Combining N-representability conditions on a budget: one B≡N bond and two lone pairs of the molecule CB=NO

The molecule CH₄BNO (SMILES CB=NO). Its heavy atoms lie in the xy plane. Bond lengths in Å: B–N 1.24. We keep 10 electrons in 8 localized RHF/6-31G orbitals, and freeze the other 20. Filled in the mean field: 1 = σ(B–N), 2 = sp(O), 3 = pz(O), 4 = π(B–N), 5 = πz(B–N). Empty: 6 = π*(B–N), 7 = πz*(B–N), 8 = σ*(B–N).

H = Σ h_pq E_pq + ½ Σ (pq|rs)(E_pq E_rs − δ_qr E_ps), where E_pq = a_p†a_q + b_p†b_q, and a and b annihilate up and down electrons. Our bounds are for this finite model, defined by these rounded integrals, with h_pq = h_qp, (pq|rs) = (qp|rs) = (rs|pq) and all others zero. Repulsion integrals under 6 were replaced by their mean field. All energies are in millihartree.
h11 = −5087, h22 = −4725, h33 = −4434, h44 = −4250, h55 = −4216, h66 = −3189, h77 = −3240, h88 = −3247, h12 = 4, h14 = 16, h16 = −8, h18 = 609, h24 = 74, h26 = 79, h28 = 62, h35 = −139, h37 = −115, h46 = 692, h57 = 723, h68 = −11
(11|11) = 770, (11|22) = 264, (11|33) = 282, (11|44) = 591, (11|55) = 588, (11|66) = 491, (11|77) = 496, (11|88) = 654, (22|22) = 906, (22|33) = 728, (22|44) = 283, (22|55) = 278, (22|66) = 229, (22|77) = 235, (22|88) = 242, (33|33) = 778, (33|44) = 301, (33|55) = 300, (33|66) = 240, (33|77) = 252, (33|88) = 257, (44|44) = 561, (44|55) = 506, (44|66) = 451, (44|77) = 427, (44|88) = 520, (55|55) = 551, (55|66) = 422, (55|77) = 458, (55|88) = 519, (66|66) = 468, (66|77) = 429, (66|88) = 481, (77|77) = 467, (77|88) = 483, (88|88) = 605
(14|14) = 95, (15|15) = 94, (16|16) = 27, (17|17) = 28, (18|18) = 127, (23|23) = 104, (26|26) = 6, (37|37) = 14, (45|45) = 25, (46|46) = 115, (47|47) = 12, (48|48) = 33, (56|56) = 12, (57|57) = 121, (58|58) = 33, (67|67) = 19, (68|68) = 47, (78|78) = 47
(11|18) = −124, (11|26) = 12, (11|37) = −21, (11|46) = −90, (11|57) = −94, (22|14) = −8, (22|18) = −32, (22|26) = −57, (22|28) = −25, (22|35) = 8, (22|37) = 71, (22|46) = −60, (22|57) = −62, (33|18) = −35, (33|24) = −7, (33|26) = −37, (33|28) = −19, (33|35) = 12, (33|37) = 74, (33|46) = −65, (33|57) = −69, (44|18) = −97, (44|26) = 10, (44|35) = 6, (44|37) = −12, (44|46) = −110, (44|57) = −98, (55|18) = −92, (55|26) = 8, (55|37) = −16, (55|46) = −90, (55|57) = −108, (66|14) = −6, (66|18) = −17, (66|26) = 16, (66|37) = −21, (66|57) = −10, (77|18) = −23, (77|26) = 12, (77|37) = −24, (77|46) = −16, (77|57) = −14, (88|14) = −6, (88|18) = −77, (88|26) = 14, (88|37) = −24, (88|46) = −46, (88|57) = −48
(14|16) = −20, (14|46) = −8, (14|48) = −14, (14|68) = 55, (15|17) = −22, (15|23) = 7, (15|58) = −12, (15|78) = 56, (16|48) = 27, (17|58) = 28, (18|35) = −7, (18|37) = −6, (18|46) = 92, (18|57) = 95, (23|27) = 16, (24|46) = 8, (24|57) = 6, (26|37) = −7, (26|46) = 6, (35|46) = −11, (35|57) = −14, (37|46) = −8, (37|57) = −10, (45|47) = −8, (45|56) = −7, (45|67) = 15, (46|57) = 95, (47|56) = 12

What is the best lower bound on the energy E of the lowest singlet that we can find, if the conditions that we add to P, Q and G may cost 1500 in all? The variational 2-RDM (two-electron reduced density matrix) lower bound, or bootstrap, is a semidefinite program. Its unknowns are the one- and two-body moments (expectation values), and it minimizes ⟨H⟩ under conditions that the true state meets. The moments that it finds, the minimizer, need not be those of any state. They can be taken real, and averaged over spin rotations and the changes of orbitals' signs that leave H unchanged. We start with the sum rules ⟨N⟩ = 10, ⟨E_pq N⟩ = 10⟨E_pq⟩ and ⟨S²⟩ = 0, and with ⟨O†O⟩ ≥ 0 for every O that removes two electrons (the P condition), adds two (Q) or moves one (G).

For orbital 1, say, α1 = a1†a1, β1 = b1†b1, α1′ = 1 − α1, n1 = E11, and m1 = 2 − n1. A configuration lists the number of electrons in each orbital. The upper bound comes from a truncated configuration-interaction (CI) trial state, here multireference CISD (up to two electrons moved from 22222000, 22211110 or 22220020), at −26085.501. Its main configurations, with their weights rounded down, are 22222000 94.9%, 22211110 1.5%, 22220020 1.0%, 22202200 0.90%, 12221011 0.41%, 12212101 0.37%. We build several such states with the help of full CI, which is affordable here, and pick one with a small error. Full CI also guides the search, by showing how much is left to gain. Numbers are computed in floating point unless they are called proved. Proved bounds are rounded outwards. Unproved energies and gains can be off by 1 in their last digit, as we round them so that they add up. Working uses the printed numbers, an expectation value given without working uses the unrounded moments, and a 0 may be a small number rounded.

P, Q and G give −26089.012, which leaves a gap of 3.511. We show a few of the moments, rounded, in units of 10⁻⁴. We mostly pick ones that differ a lot from the trial state's, or that a test below depends on.
moment | meaning | trial state | minimizer
m4 | holes in π(B–N) | 422 | 478
n6 | electrons in π*(B–N) | 422 | 480
m1n8 | holes in σ(B–N) times electrons in σ*(B–N) | 141 | 176
m5n7 | holes in πz(B–N) times electrons in πz*(B–N) | 679 | 753
E86² | a pair from π*(B–N) to σ*(B–N) | 39 | 51
E61E84 | electrons from σ(B–N) to π*(B–N) and from π(B–N) to σ*(B–N) | 30 | −153
E64E75 | electrons from π(B–N) to π*(B–N) and from πz(B–N) to πz*(B–N) | −2401 | −2613
Against the trial state, the minimizer changes the terms of H that move no electrons by +7.62. Among the others, it saves most on moving two electrons from π(B–N) and πz(B–N) to π*(B–N) and πz*(B–N) (−4.11), then two electrons from σ(B–N) and π(B–N) to π*(B–N) and σ*(B–N) (−1.92), then two electrons from σ(B–N) and πz(B–N) to πz*(B–N) and σ*(B–N) (−1.65).

Erdahl's T1 condition is ⟨O†O + OO†⟩ ≥ 0 for any sum O of products of three annihilators. The three-body terms cancel. T2 is like T1, but for products of a creator followed by two annihilators. The negative eigenvalues of the whole T1 matrix, over spin orbitals, add up to −288 in those units, with most weight on products of the orbitals 167 (7%), 158 (7%), 458 (7%) and 148 (7%). Those of T2 add up to −1438, led by 8†67 (4%), 6†18 (3%), 7†18 (3%) and 5†18 (3%).

To find the numbered tests, we scan thousands of simple inequalities at the minimizer, and pick a few that it breaks, favouring short ones with a large estimated gain.

(1) This tests the amplitude for moving a pair from πz*(B–N) to σ*(B–N) with the T1 operators u = a1a8b8, v = a1a6b6 and w = a1a7b7, writing (u,v) for ⟨u†v + vu†⟩.
(u,u) = ⟨α1α8β8 + α1′α8′β8′⟩ = ⟨α1′ − α1′α8 − α1′β8 + α8β8⟩ = 65 − 57 − 31 + 24 = 1
(v,v) = ⟨α1α6β6 + α1′α6′β6′⟩ = ⟨α1′ − α1′α6 − α1′β6 + α6β6⟩ = 65 − 13 − 23 + 113 = 142
(w,w) = ⟨α1α7β7 + α1′α7′β7′⟩ = ⟨α1′ − α1′α7 − α1′β7 + α7β7⟩ = 65 − 14 − 24 + 132 = 159
(u,v) = ⟨a8†b8†b6a6⟩ = 25
(u,w) = ⟨a8†b8†b7a7⟩ = 26
(v,w) = ⟨a7†b7†b6a6⟩ = 1
For O = 8u − v − w, (O,O) = 64(1) + 142 + 159 − 16(25) − 16(26) + 2(1) = −449, which is impossible. The trial state gives 101.

(2) This tests the amplitude for moving a pair from π*(B–N) to σ*(B–N) with the T1 operators u = a1a8b8, v = a5a7b8 and w = a1a6b6.
(u,u) = ⟨α1α8β8 + α1′α8′β8′⟩ = ⟨α1′ − α1′α8 − α1′β8 + α8β8⟩ = 65 − 57 − 31 + 24 = 1
(v,v) = ⟨α5α7β8 + α5′α7′β8′⟩ = ⟨α5′ − α5′α7 − α5′β8 + α7β8⟩ = 251 − 237 − 25 + 29 = 18
(w,w) = ⟨α1α6β6 + α1′α6′β6′⟩ = ⟨α1′ − α1′α6 − α1′β6 + α6β6⟩ = 65 − 13 − 23 + 113 = 142
(u,v) = ⟨a1†a8†a7a5⟩ = −8
(u,w) = ⟨a8†b8†b6a6⟩ = 25
(v,w) = 0
For O = 6u + 2v − w, (O,O) = 36(1) + 4(18) + 142 + 24(−8) − 12(25) − 4(0) = −242, which is impossible. The trial state gives 70. Mixing in 242/312 ≈ 78% of the trial state would repair it, so alone it can close at most that much of the gap.

T2′ extends T2 by letting each of its two squares add its own single annihilators, on any of the same orbitals, to O. Braces limit O to some orbitals. Three sets in braces give the orbitals for each of O's three factors. Doublet or quartet limits O to that spin. We can ask that a few orbitals have a positive reduced density matrix, with only the electron numbers and spins that the other orbitals can complete. Its higher moments are new unknowns, shared with any other condition on those orbitals.
A condition's cost is its number of Lagrange multipliers: one for an equation or inequality, and r(r + 1)/2 for each spin block with r rows, which makes 6304 for P, Q and G. Its least eigenvalue is that of its matrix at the current minimizer, in the moments' units, with a row for each distinct product of operators. Its gain is the rise in the bound when we add it and solve again. A density matrix has a row for each allowed state. Higher moments are chosen to make the least eigenvalue as large as possible, even where kept conditions share them.
These are the candidates, each tried on its own. Some come from the tests. The others are of types drawn at random, with any orbitals picked from many choices for a large estimated gain, at this minimizer or at the one with another candidate added.
condition | cost | least eigenvalue | gain
(a) (2) alone | 1 | – | 0.099
(b) (1) with any coefficients | 6 | −7.7 | 0.113
(c) density matrix of {3,5,8} | 105 | −0.01 | 0.000
(d) quartet T2 on {1,7,8}†{1,6,7,8}{4,6,7,8} | 465 | −5.1 | 0.094
(e) quartet T2 on {1,4,8}†{1,5,7,8}{4,5,7,8} | 465 | −4.7 | 0.051
(f) T2′ on {1,4,8} | 606 | −2.2 | 0.052
(g) quartet T1 on {1,3,4,5,6,7,8} | 630 | −3.7 | 0.280
(h) T1 on {1,4,5,6,8} | 875 | −8.2 | 0.392

Do the gains add? We try some pairs.
conditions | cost | sum of their gains | gain together
(a) and (c) | 106 | 0.099 | 0.100
(a) and (d) | 466 | 0.193 | 0.150
(a) and (h) | 876 | 0.491 | 0.392
(b) and (h) | 881 | 0.505 | 0.395
(c) and (e) | 570 | 0.051 | 0.051
(c) and (f) | 711 | 0.052 | 0.052
(d) and (e) | 930 | 0.145 | 0.119
(d) and (g) | 1095 | 0.374 | 0.294
(d) and (h) | 1340 | 0.486 | 0.398
(e) and (f) | 1071 | 0.103 | 0.094
(f) and (g) | 1236 | 0.332 | 0.309
(f) and (h) | 1481 | 0.444 | 0.392
Of these pairs, (b) and (h) overlap most, by 0.110. No pair gains much more than its parts.

These are all the combinations that fit the budget and leave no room for another candidate.
conditions | cost | sum of their gains | gain together
(a), (b), (c), (d) and (e) | 1042 | 0.357 | 0.174
(a), (b), (c), (d) and (f) | 1183 | 0.358 | 0.165
(a), (b), (c), (d) and (g) | 1207 | 0.586 | 0.342
(a), (b), (c), (d) and (h) | 1452 | 0.698 | 0.404
(a), (b), (c), (e) and (f) | 1183 | 0.315 | 0.145
(a), (b), (c), (e) and (g) | 1207 | 0.543 | 0.341
(a), (b), (c), (e) and (h) | 1452 | 0.655 | 0.440
(a), (b), (c), (f) and (g) | 1348 | 0.544 | 0.339
(a), (b), (f) and (h) | 1488 | 0.656 | 0.395
We keep (a), (b), (c), (e) and (h). Adding up the separate gains would have chosen (a), (b), (c), (d) and (h), and lost 0.036.

The gap is now 3.071. What is still wrong with the minimizer? The unit is now 10⁻⁵.
moment | meaning | trial state | minimizer
m4 | holes in π(B–N) | 4221 | 4742
n6 | electrons in π*(B–N) | 4219 | 4759
m1n8 | holes in σ(B–N) times electrons in σ*(B–N) | 1413 | 1613
m5n7 | holes in πz(B–N) times electrons in πz*(B–N) | 6790 | 7306
E64E75 | electrons from π(B–N) to π*(B–N) and from πz(B–N) to πz*(B–N) | −24006 | −25827
Against the trial state, the minimizer changes the terms of H that move no electrons by +6.88. Among the others, it saves most on moving two electrons from π(B–N) and πz(B–N) to π*(B–N) and πz*(B–N) (−3.36), then two electrons from σ(B–N) and π(B–N) to π*(B–N) and σ*(B–N) (−1.46), then two electrons from σ(B–N) and πz(B–N) to πz*(B–N) and σ*(B–N) (−1.12).

The negative eigenvalues of T1 add up to −1586, led by 167 (9%), 458 (8%), 178 (8%) and 148 (6%). Those of T2 add up to −8729, led by 5†17 (4%), 7†58 (4%), 7†57 (3%) and 6†48 (3%).

(3) This tests the amplitude for moving two electrons from πz(B–N) and πz*(B–N) to σ(B–N) and σ*(B–N) with the T1 operators u = a1a4a8, v = a4a5a7 and w = a3a4a7.
(u,u) = ⟨α1α4α8 + α1′α4′α8′⟩ = ⟨α8 + α1′α4′ − α1′α8 − α4′α8⟩ = 655 + 62 − 544 − 133 = 40
(v,v) = ⟨α4α5α7 + α4′α5′α7′⟩ = ⟨α7 + α4′α5′ − α4′α7 − α5′α7⟩ = 2513 + 364 − 430 − 2325 = 122
(w,w) = ⟨α3α4α7 + α3′α4′α7′⟩ = ⟨α7 + α3′α4′ − α3′α7 − α4′α7⟩ = 2513 + 9 − 62 − 430 = 2030
(u,v) = ⟨−a1†a8†a7a5⟩ = 76
(u,w) = ⟨a1†a8†a7a3⟩ = 4
(v,w) = ⟨a5†a3α4′ − a5†a3α7⟩ = 53 − 345 = −292
For O = 8u − 6v − w, (O,O) = 64(40) + 36(122) + 2030 − 96(76) − 16(4) + 12(−292) = −1882, which is impossible. The trial state gives 1114.

Leaving out each addition in turn would lose 0.000, 0.000, 0.001, 0.042 and 0.295. So (1) with any coefficients, for one, could now be dropped. For comparison, P, Q and G would leave 2.382 with all of T1 at a cost of 15792, or 0.802 with all of T2′ at a cost of 164856.

For the conditions that we kept, the Lagrange multipliers write H as a constant plus terms with nonnegative expectation values (a sum-of-squares certificate, too long to print). Rounding them and the trial state, checking in exact arithmetic and rounding the result outwards proves −26088.573 ≤ E ≤ −26085.501.
Evaluating the certificate in the trial state shows where the remaining gap is, rounded so as to add up: 0.058 in P, 0.221 in Q, 2.392 in G, 0.002 in the density matrix of {3,5,8}, 0.057 in quartet T2 on {1,4,8}†{1,5,7,8}{4,5,7,8} and 0.341 in T1 on {1,4,5,6,8}. The other conditions have under 0.001 each. Full CI gives −26085.972, so 0.471 of the gap is the trial state's own error.